The transverse-field Ising model on a doubly bridged pair of tetrahedra, at Γ = 3

With Pauli matrices on 8 sites, H = C − Γ Σ Xᵢ and C = Σ J ZᵢZⱼ over 14 bonds:
J = 2 on 3–4, 3–6, 4–5
J = 1 on 1–3, 1–4, 2–3, 2–4, 5–6, 5–7, 5–8, 6–7, 6–8, 7–8
J = −1 on 1–2
Bound the lowest energy E₀.

Bounds are rounded outwards (lower ones down, upper ones up), and the values g(b) are rounded down before they are summed. Errors come from the printed bounds.

C is least, −9, in 10 configurations, such as {3,5,7} down, which frustrates 1–4, 2–4, 5–7, 6–8. So −9 − 8×3 = −33 ≤ E₀ ≤ −24, the energy with every X = 1. Give each site half of its bonds' energy, of size at most ½Σ|J|. Xᵢ anticommutes with that, so E₀ ≥ −4×√(3² + 1.5²) − 2×√(3² + 2.5²) − 2×√(3² + 3²) ≥ −29.712. That ignores frustration. Sharing out only 0.85C, and bounding the rest by C's minimum, E₀ ≥ −0.15×9 − 4×√(3² + 1.275²) − 2×√(3² + 2.125²) − 2×√(3² + 2.55²) ≥ −29.617.

No off-diagonal element is positive, so E₀ ≥ min Hψ/ψ over configurations, for any ψ > 0 (Barta). Take ψ = r^(C/2) with r = 0.87. If flipping site i raises C by 2bᵢ, then Hψ/ψ = Σ g(bᵢ) with g(b) = −b/2 − 3×0.87ᵇ, which is at least −4.301 at b = 6, −3.996 at 5, −3.719 at 4, −3.476 at 3, −3.271 at 2, −3.11 at 1, −3 at 0, −2.949 at −1, −2.964 at −2, −3.056 at −3, −3.237 at −4, −3.52 at −5, −3.919 at −6. The worst configuration at each value of C:
C | configurations | down spins of the worst | Hψ/ψ
−9 | 10 | {3,5,7} | g(6) + 2g(3) + g(2) + 4g(1) ≥ −26.964
−7 | 20 | {3,5} | g(6) + g(5) + g(2) + 3g(1) + 2g(−1) ≥ −26.796
−5 | 24 | {1,3,5} | g(5) + 2g(4) + g(1) + 4g(−1) ≥ −26.34
−3 | 36 | {1,2,5} | g(5) + 2g(3) + g(2) + 2g(−1) + g(−2) + g(−3) ≥ −26.137
−1 | 38 | {3,4} | 2g(3) + 2g(2) + 2g(−1) + 2g(−3) ≥ −25.504
1 | 40 | {1,2,7} | 3g(3) + g(−1) + 2g(−2) + 2g(−3) ≥ −25.417
3 | 40 | {3} | g(6) + 2g(1) + g(−1) + g(−2) + 2g(−3) + g(−5) ≥ −26.066
5 | 24 | {5} | g(5) + 4g(−1) + g(−2) + g(−3) + g(−6) ≥ −25.731
7 | 14 | {1,2} | 2g(3) + 2g(−2) + 2g(−3) + 2g(−5) ≥ −26.032
9 | 4 | {7} | g(3) + 3g(−1) + 2g(−3) + 2g(−6) ≥ −26.273
13 | 4 | {1} | g(1) + 3g(−3) + 2g(−4) + 2g(−5) ≥ −25.792
15 | 2 | {} | 2g(−1) + 2g(−3) + 2g(−5) + 2g(−6) ≥ −26.888
So Barta's bound is E₀ ≥ −26.964.

The eigenvector certifies −25.76229 ≤ E₀ ≤ −25.76228. It has mean X ≈ 0.93, and weight ≈ 0.14 on the 10 minima of C. Optimized Barta and Rayleigh bounds, with sizes counted after symmetry, and errors from that upper end relative to the 1.76228 that it gains below −24:
  log ψ ∝ C (1 parameter): −26.950 (67%) and −25.728 (1.9%)
  a weight per bond (7 parameters): −26.453 (39%) and −25.738 (1.4%)
  + ZᵢZⱼ at distance 2 (10 parameters): −25.951 (11%) and −25.76157 (0.040%)
  + all ZᵢZⱼ (11 parameters): −25.885 (7.0%) and −25.76181 (0.027%)
  + any function of each bᵢ (18 parameters): −25.798 (2.0%) and −25.76217 (<0.01%)
Minimizing ⟨H⟩ subject only to ⟨O†O⟩ ≥ 0 needs no enumeration. It gives −25.857 (5.4%; 37 moments) with O spanned by 1 and single Paulis, −25.857 (5.4%; 79 moments) with bond ZZ too and −25.76275 (0.027%; 404 moments, 0.4 s) with all bond strings.

The two simple lower bounds at other fields, each retuned, with wC shared out among the sites and the rest bounded by C's minimum:
Γ | w | anticommutation ≥ | r | Barta ≥ | E₀ ≤
0.25 | 0.05 | −10.74 | 0.58 | −9.78 | −9.27
1 | 0.3 | −15.88 | 0.742 | −13.51 | −12.30
10 | 1 | −81.95 | 0.9534 | −81.08 | −80.55